Inner projections for two electrons on a sphere around a magnetic monopole

Two electrons on a sphere that is pierced evenly by one flux quantum have H = ½(π₁² + π₂²) + V, with V = 10/r along the chord r, for unit radius. For a radius of 10 bohr the energy is E/100 hartree. The π are kinetic momenta, every Landau level is kept, and there is no Zeeman term. E is the second level with total angular momentum 0, whose states are spatially antisymmetric.

Bounds are rounded outwards (lower ones down, upper ones up). Gaps come from the printed numbers.

Write the state as f(r) times the free state in the lowest Landau level. On f, H = 1/2 + K + V, and means ⟨…⟩ have the weight r³ on [0, 2]. Here Krᵏ = ¼k(k + 4) rᵏ − k(k + 2) rᵏ⁻², so Kr = −3/r + (5/4)r, Kr² = −8 + 3r² and Kr³ = −15r + (21/4)r³. Its levels are 0, 3, 8, 15, 24, … ⟨Krᵏ⟩ = 0 and ⟨r⟩ = 8/5 give ⟨r⁻¹⟩ = 2/3, ⟨r²⟩ = 8/3, ⟨r³⟩ = 32/7, ⟨r⁴⟩ = 8, ⟨r⁵⟩ = 128/9, ⟨r⁶⟩ = 128/5 and ⟨r⁷⟩ = 512/11.

Schwarz's inequality gives V ≥ |g⟩⟨g|/⟨g²/V⟩ for any g. Choosing g = (K − ε)f makes this weaker repulsion solvable: it lifts as many of K's levels above ε as the quadratic form G = ⟨fg⟩ + ⟨g²/V⟩ has negative directions. Try f = 1 − (3/8)r², with Kf = 3 − (9/8)r² and 1/V = r/10:
⟨f²⟩ = ⟨1 − (3/4)r² + (9/64)r⁴⟩ = 1 − 2 + 9/8 = 1/8
⟨rf²⟩ = ⟨r − (3/4)r³ + (9/64)r⁵⟩ = 8/5 − 24/7 + 2 = 6/35.
So G = (3/175)(ε − 3)² − (1/8)(ε − 3), negative from 3.000 to 10.292. K's next level is 8, so this proves only E − 1/2 ≥ 8.

At ε = 10.77, two of three levels must be lifted:
f = 1 + 2.1r − 3.98r² + 1.38r³
g = −6.3/r + 21.07 − 40.692r + 30.9246r² − 7.6176r³
⟨fg⟩ ≈ −0.2662
⟨g²/V⟩ ≈ 0.1242;
f = 1 − 2.69r + 9.14r² − 4.47r³
g = 8.07/r − 83.89 + 92.6588r − 71.0178r² + 24.6744r³
⟨fg⟩ ≈ −34.46096
⟨g²/V⟩ ≈ 34.45918.
G ≈ [[−0.1420, −0.000826], [−0.000826, −0.00178]] is negative definite, so E − 1/2 ≥ 10.77. Bazley's projection on 2, 3, 4, 8 and 16 of K's eigenfunctions gives 8.000, 10.7758, 10.7758, 10.77671 and 10.776919.

Building f from the first n of 1, r, r², …, with Rayleigh–Ritz in the same, encloses E − 1/2. Gaps are relative to V's shift of this level, about 7.78.
n | lower | upper | gap | time
3 | 7.99 | 11.03 | 39% | 20 ms
4 | 10.770 | 10.784 | 0.18% | 20 ms
6 | 10.7769507841 | 10.7769507882 | 5.3×10⁻⁸% | 20 ms
So 11.2769507841 ≤ E ≤ 11.2769507882.